Partition function of an Ising spin glass on a 2×4 square grid

Spins σ = ±1 on sites a to h have H = −ΣJσσ′ over 10 bonds.
J = 1: ab, ae, dh, gh
J = −1: cd, ef
J = 3: bc, bf
J = −3: cg, fg
Bound ln Z at kT = 3.

Bounds are rounded outwards (lower ones down, upper ones up), and the gaps between them come from the printed numbers.

As a trial state, keep only the tree ae, bc, cg, dh, ef, fg, gh. Correlations multiply along it, with t₁ = tanh(1/3) = 0.3215 and t₃ = tanh(1) = 0.7616, so the other bonds' J⟨σσ⟩ are: ab via efgc, −t₁²t₃³; bf via cg, 3t₃³; cd via gh, t₁²t₃. Gibbs–Bogoliubov adds (t₁²t₃ + 3t₃³ − t₁²t₃³)/T to 8 ln 2 + 4 ln cosh(1/3) + 3 ln cosh(1), so ln Z ≥ 7.517. Retuning the tree's correlations gives 7.764, with cg moving most, to −0.96.

If a random tree contains each bond with probability ρ, then H is the mean of tree models with couplings J/ρ, and convexity bounds ln Z from above. With the two trees
ae, bc, bf, dh, ef, fg, gh
ab, ae, bc, cd, cg, dh, fg
equally likely, ln Z ≤ 8 ln 2 + 2 ln cosh(2/3) + 2 ln cosh(1/3) + 2 ln cosh(1) + ln cosh(2) ≤ 8.262. Weighting all spanning trees by Π|J| makes ρ = |J| times the effective resistance: 261/380 on bf, cg; 263/380 on ab, ae, cd, dh, ef, gh; 14/19 on bc, fg. That gives 8.203.

Any n sites can hold Σρ ≤ n − 1, and within that limit the best ρ evens out |J|/ρ. Taking the densest part each time, and then contracting it, gives the bonds among b, c, f, g, with Σ|J| = 12 for three tree bonds; then the rest, with Σ|J| = 6 for four tree bonds. So ln Z ≤ 8 ln 2 + 3 ln cosh(4/3) + 4 ln cosh(1/2) ≤ 8.148, whatever the signs.

Splitting Z by the relative signs of some spins merges them into one, which feels the sum of their fields. Each line bounds one branch's ln Z with its own best ρ, after any constant ΣJσσ′/T among the merged spins.
a = f: field 4b − 3g; 7 ln 2 + 3 ln cosh(13/9) + 2 ln cosh(1/2) ≤ 7.5086
a = −f: field −2b + 2e + 3g; 7 ln 2 + 3 ln cosh(11/9) + ln cosh(2/3) + 2 ln cosh(1/2) ≤ 7.1367
a = f = c: field 7b − d − 6g; 6 ln 2 + ln cosh(7/3) + ln cosh(2) + 2 ln cosh(1/2) ≤ 7.3737
a = f = −c: field b + d; 6 ln 2 + 4 ln cosh(1/3) ≤ 4.3772
a = −f = c: field b − d + 2e; 6 ln 2 + ln cosh(2/3) + 4 ln cosh(1/3) ≤ 4.5846
a = −f = −c: field −5b + d + 2e + 6g; 6 ln 2 + ln cosh(2) + ln cosh(5/3) + ln cosh(2/3) + 2 ln cosh(1/2) ≤ 6.9402
a = f = c = h: field 7b − 5g; 5 ln 2 + ln cosh(7/3) + ln cosh(5/3) ≤ 6.1239
a = f = c = −h: field 7b − 2d − 7g; 5 ln 2 + 2 ln cosh(7/3) + ln cosh(2/3) ≤ 6.9724
a = f = −c = h: field b + 2d + g; 5 ln 2 + ln cosh(2/3) + 2 ln cosh(1/3) ≤ 3.7824
a = f = −c = −h: field b − g; 5 ln 2 + 2 ln cosh(1/3) ≤ 3.5749
a = −f = c = h: field b + 2e + g; 5 ln 2 + ln cosh(2/3) + 2 ln cosh(1/3) ≤ 3.7824
a = −f = c = −h: field b − 2d + 2e − g; 5 ln 2 + 2 ln cosh(2/3) + 2 ln cosh(1/3) ≤ 3.9899
a = −f = −c = h: field −5b + 2d + 2e + 7g; 5 ln 2 + ln cosh(7/3) + ln cosh(5/3) + 2 ln cosh(2/3) ≤ 6.5389
a = −f = −c = −h: field −5b + 2e + 5g; 5 ln 2 + 2 ln cosh(5/3) + ln cosh(2/3) ≤ 5.6904
The table sums Z over the branches, giving each its own retuned tree for the lower bound. The spins are picked greedily for the upper bound, in an untimed search. Gaps are relative to ln Z − 8 ln 2, which by enumeration is 2.352.
spins merged | ln Z ≥ | ln Z ≤ | gap | time
af | 7.824 | 8.033 | 8.9% | 0.05 s
afc | 7.859 | 7.939 | 3.4% | 0.05 s
afch | 7.896 | 7.897 | 0.043% | 0.01 s

Of three rings of 4 bonds, abfe is frustrated. Enumeration gives the levels −16 (×6), −12 (×20), −8 (×6), −6 (×4), … and ln Z = 7.897. Bethe's choice ρ = 1 gives 7.608, which the bounds already show to be too low. At other temperatures, without branching, ln Z is bounded as follows.
T | tree ≥ | exact | reweighted ≤
12 | 5.65 | 5.69 | 5.75
6 | 6.03 | 6.15 | 6.30
3/2 | 12.49 | 12.67 | 13.22
3/4 | 22.83 | 23.14 | 24.77